The electron repulsion of HNF⁺ from energy bounds alone

HNF⁺ lies in the yz plane, with z pointing from N to F and H on the +y side. It has N–H = 1.07 Å, N–F = 1.23 Å and ∠HNF = 106°. Ĥ is the Coulomb Hamiltonian of 12 electrons (4 more are frozen) in 9 orbitals: 3a′² 4a′² 5a′² 6a′² 1a″² 7a′² of Hartree–Fock (RHF) in cc-pVDZ, and the 3 virtual combinations closest to the STO-3G space. Its rounded integrals define a finite-basis problem, not the continuum one. Energies are in mEh, with totals counted from E(RHF) = −153.940 Eh. The Fock levels are 3a′ −2163 (74% on F), 4a′ −1497 (51% on N), 5a′ −1222 (59% on F), 6a′ −1142 (59% on F), 1a″ −1117 (84% on F), 7a′ −915 (63% on N), 2a″ −314 (84% on N), 8a′ 104 (65% on H) and 9a′ 139 (59% on N). Percentages are uncertified weights of orbitals on atoms and, below, of vectors in excitations i → a of the RHF determinant (only the largest are listed).

ψ is the lowest of 1316 ¹A′ states (in Cs), and A is the electron repulsion, Σ1/r_ij over pairs of the 12 active electrons (in Eh). Operators are projected on these states. Enclose ⟨A⟩ in ψ from the concavity of the lowest energy of Ĥ + λA, using a sharp floor under the second level and these trial states, found anew at each λ in fixed orbitals: configuration interaction truncated by excitation rank. Bounds are rounded outwards. Widths are taken from the printed bounds; other table entries, intermediate steps and diagnostics use unrounded values.

As exceptions, the worked example's bounds on ⟨A⟩, its δ, each λ* and ratios quoted in the text come from the printed numbers. The Ritz bound U is rounded up, and Temple's L down.

The RHF value is 37.2. A's spectrum lies between A₋ = 31.5 and A₊ = 43.8. With ψ as a trial state, the lowest ¹A′ level of Ĥ + λ(A − 37.2) obeys E₀(λ) ≤ E₀(0) + λ(⟨A⟩ − 37.2). So ⟨A⟩ is enclosed by a Ritz bound U ≥ E₀(0) and Temple's L = E − σ²/(β − E) ≤ E₀(±λ), where E and σ are a trial state's mean energy and spread. β is the second level (at λ = 0, 90% 7a′² → 2a″²) rounded down, and is proved by an untimed Cholesky factorization after lifting the lowest state. λ is in mEh per Eh.

CISDTQ (891 functions) has U = −112.82. At λ = 20, L = −123.252 − 30.193²/(119 + 123.252) ≈ −127.02, so ⟨A⟩ ≥ 37.2 + (−127.02 + 112.82)/20 ≈ 36.49. At λ = −20, L = −105.540 − 26.158²/(118 + 105.540) ≈ −108.61, so ⟨A⟩ ≤ 37.2 + (−112.82 + 108.61)/20 ≈ 36.99.
λ | E | σ | β | L | ⟨A⟩
−100 | −108.52 | 20.4 | 78 | −110.76 | ≤ 37.18
−50 | −100.59 | 23.7 | 108 | −103.29 | ≤ 37.01
−20 | −105.54 | 26.2 | 118 | −108.61 | ≤ 36.99
−10 | −108.79 | 27.1 | 119 | −112.01 | ≤ 37.12
−5 | −110.71 | 27.6 | 120 | −114.01 | ≤ 37.44
0 | −112.83 | 28.1 | 120 | −116.21 | –
5 | −115.14 | 28.6 | 120 | −118.62 | ≥ 36.04
10 | −117.65 | 29.1 | 120 | −121.22 | ≥ 36.36
20 | −123.25 | 30.2 | 119 | −127.02 | ≥ 36.49
50 | −144.62 | 33.9 | 112 | −149.10 | ≥ 36.47
100 | −194.85 | 41.2 | 85 | −200.93 | ≥ 36.31

Summed over excited states, the uncertified curvature −E₀″(0) is χ = 2×0.516²/378 (74% 1a″ → 2a″) + 2×0.609²/622 (78% 7a′ → 8a′) + 2×1.13²/901 (31% 5a′ → 8a′) + 2×0.392²/1013 (16% 7a′² → 8a′ 9a′) + … ≈ 0.00785. If the uncertainty δ = U − L(0) = 3.39 and χ stayed constant, ±λ would give a width of 2δ/λ + χλ, which is least, 0.46, at λ* = √(6.78/0.00785) ≈ 29. Of the actual 0.50, rounding aside, about 65% comes from the errors of L, 32% from curvature and the rest from the error of U.

For each trial space, trying round λ in a range set by λ*, the excitation gap and A's spread, and with the width in units of 0.407, the distance from RHF's 37.163 to the uncertified true 36.756:
trial | dimension | ms each | δ | λ* | best λ tried | lower | upper | width
RHF | 1 | <0.1 | 1700 | 660 | ±100 | A₋ | A₊ | 30
CISD | 106 | 0.8 | 120 | 170 | 100, −200 | 34.8 | 38.5 | 9.1
CISDT | 396 | 8 | 50 | 110 | ±100 | 35.6 | 37.6 | 4.9
CISDTQ | 891 | 80 | 3.4 | 29 | ±20 | 36.49 | 36.99 | 1.2
CISDTQ5 | 1216 | 290 | 0.46 | 11 | ±10 | 36.66 | 36.84 | 0.44

From CISDTQ to CISDTQ5, δ shrinks 7.4-fold and the width 2.8-fold. The RHF value, 37.163, is first excluded by CISDTQ, and CISDTQ5 proves that correlation in this space lowers ⟨A⟩ by 0.32 to 0.51 Eh.

Varying ∠HNF, with new orbitals, CISDTQ5 gives:
∠HNF | RHF value | β − U | δ | λ | lower | upper
90° | 37.36 | 250 | 0.44 | ±10 | 36.86 | 37.03
106° | 37.16 | 233 | 0.46 | ±10 | 36.66 | 36.84
120° | 37.05 | 200 | 0.53 | ±10 | 36.54 | 36.74
140° | 36.99 | 138 | 0.81 | ±10 | 36.45 | 36.71
160° | 37.01 | 75 | 1.8 | ±20 | 36.47 | 36.82